Certified correlations of the spin-1 Heisenberg asymmetric sawtooth chain with single-ion anisotropy

Each cell n ∈ ℤ has spins aₙ and bₙ of length 1 (ħ = 1), and

H = Σₙ [aₙ·bₙ + 1.5 bₙ·aₙ₊₁ − aₙ·aₙ₊₁ − 0.5 [(aᶻₙ)² + (bᶻₙ)²]].

Bound the mean of O = aₙ·bₙ, averaged over n, in every ground state, and then other correlations.

Bounds, including those on probabilities, are rounded outwards (lower ones down, upper ones up). Widths and probabilities come from the printed bounds.

The spectrum of O runs from −2 to 1. A matrix-product state of bond dimension χ = 48 has energy at most U = −5.1388 per cell. A ground state of H is a trial state for H + tΣₙO, so if that operator's energy is at least L(t), then t⟨O⟩ ≥ L(t) − U.

For t = 1, that operator is the sum of the translates of

K = 0.75 a₁·b₁ + 1.25 a₂·b₂ + 1.4 b₁·a₂ + 0.1 b₂·a₃ − 0.05 a₁·a₂ − 0.95 a₂·a₃ + 0.05 (aᶻ₁)² − 0.8 (aᶻ₂)² + 0.25 (aᶻ₃)² − 0.4 (bᶻ₁)² − 0.1 (bᶻ₂)².

The lowest sectors of K begin at −6.668 for total Sᶻ = 0, −6.670 for ±1 and −5.750 for ±2. So ⟨O⟩ ≥ (−6.670 + 5.1388)/1 ≥ −1.532.

For t = −1, take

K = 1.5 b₁·a₂ − a₁·a₂ + 0.13 (aᶻ₁)² − 0.63 (aᶻ₂)² − 0.5 (bᶻ₁)².

The sectors of K begin at −4.2621 for total Sᶻ = 0, −4.2622 for ±1, −2.653 for ±2 and −0.5 for ±3. So ⟨O⟩ ≤ (−4.263 + 5.1388)/(−1) ≤ −0.875.

Averaged over translations, any state's density matrix on the consecutive sites a₁, b₁, a₂, b₂, a₃, b₃ (written a₁…b₃) has equal marginals on its first and last four spins. Minimizing the energy over all such matrices, at round values of t picked with hindsight from the optimization below, gives:

t | L(t) | ⟨O⟩
−2 | −3.719 | ≤ −0.709
−1 | −4.156 | ≤ −0.982
−0.5 | −4.652 | ≤ −0.973
0.5 | −5.933 | ≥ −1.589
1 | −6.661 | ≥ −1.523
2 | −8.231 | ≥ −1.547

With t optimized for each side, and shown rounded, the interval closes as follows. Each row rests on separate certificates, which are not printed. Widths are fractions of the operator's spectral range.

best cluster tried of each length, by L(0) | L(0) | best t (lower, upper) | ⟨O⟩ | width | time
a₁b₁a₂ | −5.531 | 2.7, −1.15755 | −1.721 to −0.886 | 28% | 0.1 s
a₁…b₂ | −5.485 | 2.58, −1.15646 | −1.719 to −0.886 | 28% | 0.2 s
a₁…a₃ | −5.259 | 1.16, −0.746 | −1.523 to −1.002 | 17% | 0.5 s
a₁…b₃ | −5.257 | 1.137, −0.74 | −1.521 to −1.002 | 17% | 3 s

Without any U, a₁…b₃ allows −2 to 1; with U = −4.49999 (χ = 1), −1.797 to −0.449; with U = −5.066 (χ = 2), −1.576 to −0.914; with U = −5.123 (χ = 4), −1.534 to −0.981.

The same method bounds other means. The last two columns, from the density matrix that gives L(0) and from the trial state, are uncertified.

operator | spectral range | proved on a₁…b₃ | width | at L(0) | trial state
aₙ·bₙ | 3 | −1.521 to −1.002 | 17% | −1.290 | −1.228
bₙ·aₙ₊₁ | 3 | −1.700 to −1.259 | 15% | −1.498 | −1.434
aₙ·aₙ₊₁ | 3 | 0.787 to 0.998 | 7.0% | 0.934 | 0.901
(aᶻₙ)² | 1 | 0.610 to 0.923 | 31% | 0.783 | 0.857
(bᶻₙ)² | 1 | 0.608 to 0.924 | 32% | 0.786 | 0.858
aᶻₙbᶻₙ | 2 | −0.866 to −0.325 | 27% | −0.622 | −0.748
aˣₙbˣₙ + aʸₙbʸₙ | 2.828 | −0.998 to −0.291 | 25% | −0.668 | −0.480
bᶻₙaᶻₙ₊₁ | 2 | −0.892 to −0.419 | 24% | −0.682 | −0.796
bˣₙaˣₙ₊₁ + bʸₙaʸₙ₊₁ | 2.828 | −1.124 to −0.445 | 24% | −0.816 | −0.638

These averages over n have consequences. The spins aₙ and bₙ are entangled for at least some n, as −1.002 < −1, the limit for separable states. The spins bₙ and aₙ₊₁ are entangled for at least some n, as −1.259 < −1. The spin aₙ has z component 0 with mean probability 7.7 to 39.0%. The spin bₙ has z component 0 with mean probability 7.6 to 39.2%.